A Schur complement for the quantum Blume–Capel model on a triangle

The bonds ⟨ij⟩ are 1–2, 1–3, 2–3. For spins 1, H = Σ J SᵢᶻSⱼᶻ + Σ D (Sᵢᶻ)² − Σ h Sᵢˣ. Enclose the lowest eigenvalue E₀ for
  (a) J = −1; D = 4; h = 1
  (b) J = 2; D = 3; h = 2

Bounds, including intermediate ones, are rounded outwards (lower ones down, upper ones up). Percentages come from the rounded numbers as printed.

(a) To avoid roots, write each coefficient as ψ times √2 for every site with Sᶻ = 0. No off-diagonal element is positive, so by Perron–Frobenius some ground state is nonnegative and has every symmetry. Up to the site permutations (1 2 3) and (1 2), and flipping all spins, the amplitudes (with their weights) are ψ₁ on ↑↑↑ (2), ψ₂ on ↑↑0 (12), ψ₃ on ↑↑↓ (6), ψ₄ on ↑00 (24), ψ₅ on ↑0↓ (12), ψ₆ on 000 (8). The weight w counts the configurations that share an amplitude, times 2 for each site with Sᶻ = 0. H is symmetric for the squared norm Σ wψ², and ⟨H⟩ = Σ wψ(Hψ)/Σ wψ². On the amplitudes, H acts as
  (Hψ)₁ = 9ψ₁ − 3ψ₂
  (Hψ)₂ = −(1/2)ψ₁ + 7ψ₂ − (1/2)ψ₃ − 2ψ₄
  (Hψ)₃ = −ψ₂ + 13ψ₃ − 2ψ₅
  (Hψ)₄ = −ψ₂ + 4ψ₄ − ψ₅ − ψ₆
  (Hψ)₅ = −ψ₃ − 2ψ₄ + 9ψ₅
  (Hψ)₆ = −3ψ₄

Single out ψ₆, which has the lowest diagonal entry. Call its index a, and write Hₐₖ for the coefficient of ψₖ in (Hψ)ₐ. The block Q of the other amplitudes has no positive off-diagonal element. So for any positive vector u, it exceeds the diagonal matrix of the ratios dₖ = (Qu)ₖ/uₖ by a sum of squares. Eliminating those amplitudes then proves H ≥ E, if E is below every dₖ and Σₖ HₐₖHₖₐ/(dₖ − E) ≤ Hₐₐ − E. With u = (1, …, 1) the ratios are 6, 4, 10, 2, 6, and E = −1 passes:
  3/(2 + 1) ≤ 1.0000 ≤ 1.

With u = (1, 1, 1, 3, 1) the ratios are 6, 0, 10, 10/3, 2, and E = −0.74 passes:
  3/(10/3 + 0.74) ≤ 0.7365 ≤ 0.74.

For an upper bound, ψ = (0, 1, 0, 4, 1, 17) has Hψ = (−3, −1, −3, −3, 1, −12) and ⟨H⟩ = (−12 − 288 + 12 − 1632)/(12 + 384 + 12 + 2312) = −12/17 ≤ −0.7058. Second-order perturbation theory, Hₐₐ − Σₖ HₐₖHₖₐ/(Hₖₖ − Hₐₐ), gives −3/4 = −0.75, provably too low.

Hence −0.74 ≤ E₀ ≤ −0.7058, a gap of 4.8% of the trial energy's depth below the best unsymmetrized configuration (at 0). Numerically (uncertified) E₀ ≈ −0.7092, so the lower bound has 90% of the slack.

(b) Now
  (Hψ)₁ = 15ψ₁ − 6ψ₂
  (Hψ)₂ = −ψ₁ + 8ψ₂ − ψ₃ − 4ψ₄
  (Hψ)₃ = −2ψ₂ + 7ψ₃ − 4ψ₅
  (Hψ)₄ = −2ψ₂ + 3ψ₄ − 2ψ₅ − 2ψ₆
  (Hψ)₅ = −2ψ₃ − 4ψ₄ + 4ψ₅
  (Hψ)₆ = −6ψ₄

Single out ψ₆. With u = (1, …, 1) the ratios are 9, 2, 1, −1, −2, and E = −4.06 passes:
  12/(−1 + 4.06) ≤ 3.9216 ≤ 4.06.

With u = (1, 3, 3, 6, 5) the ratios are −3, −4/3, −5/3, 1/3, −2, and E = −3.31 passes:
  12/(1/3 + 3.31) ≤ 3.2937 ≤ 3.31.

For an upper bound, ψ = (2, 5, 4, 12, 8, 23) has Hψ = (0, −14, −14, −36, −24, −72) and ⟨H⟩ = (−840 − 336 − 10368 − 2304 − 13248)/(8 + 300 + 96 + 3456 + 768 + 4232) = −6774/2215 ≤ −3.0582. Second-order perturbation theory gives −4, provably too low.

Hence −3.31 ≤ E₀ ≤ −3.0582, a gap of 8.2% of the trial energy's depth below the best unsymmetrized configuration (at 0). Numerically E₀ ≈ −3.0600, so the lower bound has over 99% of the slack.